Lower bounds from smaller clusters, for charges (+2, +1, −2, −1, −1) of masses (5, 1.5, 1.5, 1, 1)

Five point charges move in continuous three-dimensional space, with H = Σ pᵢ²/2mᵢ + Σᵢ<ⱼ qᵢqⱼ/rᵢⱼ and ħ = 1. Particles 1 to 5 have charges +2, +1, −2, −1, −1 and masses 5, 1.5, 1.5, 1, 1. E is the bottom of the spectrum, at zero total momentum, with identical particles symmetric in space. Labels such as 13 name groups of particles. Bound E by splitting H.

Bounds are rounded outwards (lower ones down, upper ones up). Gaps, and percentages of them, come from the printed numbers.

If H is split into pieces, E is at least the sum of their ground energies. An attraction −g/r with kinetic energy νk²/2, where the momentum k is conjugate to the separation, has the ground energy −g²/(2ν). An isolated pair has ν = 1/mᵢ + 1/mⱼ:
attracting pairs | g | ν | energy alone
13 | 4 | 13/15 | −9.231
14, 15 | 2 | 1.2 | −5/3
23 | 2 | 4/3 | −1.5
24, 25 | 1 | 5/3 | −0.3

Drop the repulsions (12, 34, 35, 45) and divide each particle's kinetic energy equally among its attractions. Rounded down, the pairs get ν₁₃ = 0.4; ν₁₄ = ν₁₅ = 17/30; ν₂₃ = 5/9; ν₂₄ = ν₂₅ = 13/18, so E ≥ −½[16/0.4 + 2 × 4/(17/30) + 4/(5/9) + 2 × 1/(13/18)] ≥ −32.044. Better, particle 1 gives all to 13; 2 gives all to 23; 3 gives all to 13; 4 gives 0.67 to 14 and 0.33 to 24; 5 gives 0.67 to 15 and 0.33 to 25. Then ν₁₃ = 13/15; ν₁₄ = ν₁₅ = 0.67; ν₂₃ = 2/3; ν₂₄ = ν₂₅ = 0.33, and E ≥ −½[16/(13/15) + 2 × 4/0.67 + 4/(2/3) + 2 × 1/0.33] ≥ −21.232.

At zero total momentum p₁ can be eliminated, and any combination Σcₙpₙ with cⱼ − cᵢ = 1 (and c₁ = 0) is conjugate to the separation of i and j. A semidefinite program picks
k₁₃ = 0.352p₂ + p₃ + 0.217p₄ + 0.217p₅, ν₁₃ = 0.837
k₁₄ = 0.155p₂ + 0.044p₃ + p₄ + 0.093p₅, ν₁₄ = 0.929
k₁₅ = 0.155p₂ + 0.044p₃ + 0.093p₄ + p₅, ν₁₅ = 0.929
k₂₃ = −0.826p₂ + 0.174p₃ − 0.147p₄ − 0.147p₅, ν₂₃ = 0.807
k₂₄ = −0.39p₂ − 0.02p₃ + 0.61p₄ − 0.045p₅, ν₂₄ = 0.546
k₂₅ = −0.39p₂ − 0.02p₃ − 0.045p₄ + 0.61p₅, ν₂₅ = 0.546
To three decimals, Σνk² is 0.865p₂² + 0.865p₃² + 1.198p₄² + 1.198p₅² + 0.4p₂·p₃ + 0.398p₂·p₄ + 0.398p₂·p₅ + 0.399p₃·p₄ + 0.399p₃·p₅ + 0.399p₄·p₅, and twice the kinetic energy is 0.867p₂² + 0.867p₃² + 1.2p₄² + 1.2p₅² + 0.4p₂·p₃ + 0.4p₂·p₄ + 0.4p₂·p₅ + 0.4p₃·p₄ + 0.4p₃·p₅ + 0.4p₄·p₅. Unrounded, the latter minus the former is positive semidefinite. So E ≥ −½[16/0.837 + 2 × 4/0.929 + 4/0.807 + 2 × 1/0.546] ≥ −18.174.

A triple can also keep part of a repulsion. Each takes a positive part of the kinetic form, which fixes its three ν (rounded here, with their shares of the isolated values; the rest of each is spent in triples that lack that pair). Its energy is at least inf (hφ)/φ for its Hamiltonian h and any φ > 0 (Barta). Here log φ is a polynomial of 255 terms in compactified distances, and Bernstein expansions verify the infimum. With optimized shares:
134 (and likewise 135): potential −1.38/r₁₃ − 2/r₁₄ + 1.96/r₃₄, with ν₁₃ = 0.2988 (34%), ν₁₄ = 0.6275 (52%), ν₃₄ = 0.4928 (30%). Its pair 13 alone would have −3.187, and the triple is above −3.2173.
234 (and likewise 235): potential −0.02/r₂₃ − 0.03/r₂₄ + 0.04/r₃₄, with ν₂₃ = 0.02343 (1.8%), ν₂₄ = 0.05272 (3.2%), ν₃₄ = 0.00586 (0.35%). Its pair 24 alone would have −0.00854, and the triple is above −0.00857.
245: potential −0.97/r₂₄ − 0.97/r₂₅ + 1/r₄₅, with ν₂₄ = 1.360 (82%), ν₂₅ = 1.360 (82%), ν₄₅ = 1.152 (58%). Its pair 24 alone would have −0.3459, and the triple is above −0.3596.
123: potential −1.24/r₁₃ − 1.96/r₂₃ + 2/r₁₂, with ν₁₃ = 0.2691 (31%), ν₂₃ = 0.6724 (50%), ν₁₂ = 0.1221 (14%). Its pair 13 alone would have −2.857, and the triple is above −2.8823.
No attraction goes to 145, 124 or 125. So E ≥ −2 × 3.2173 − 2 × 0.00857 − 0.3596 − 2.8823 ≥ −9.694.

From above, the separately calculated fragments 245 + 13 give E ≤ −9.544, which 300 correlated Gaussians don't improve. Relative to that energy:
pieces | E ≥ | gap | seconds
pairs, equal shares | −32.044 | 236% | –
pairs, tuned shares | −21.232 | 122% | –
pairs, mixed momenta | −18.174 | 90% | 0.03
triples | −9.694 | 1.6% | 72
Thus −9.694 ≤ E ≤ −9.544, from the row for triples. Triples close 98% of the gap that pairs leave.

The rest is uncertified. The triples' own trial energies add up to −9.605, so up to about 59% of their gap comes from bounding them, and the rest from the splitting. With the repulsions dropped, the best triples would give about −17.8. The last column is the loss, relative to |E|, of the best splitting without that triple and its copies.
triple | loss without it
134 (×2) | 29%
234 (×2) | under 0.5%
245 | 3.9%
123 | 23%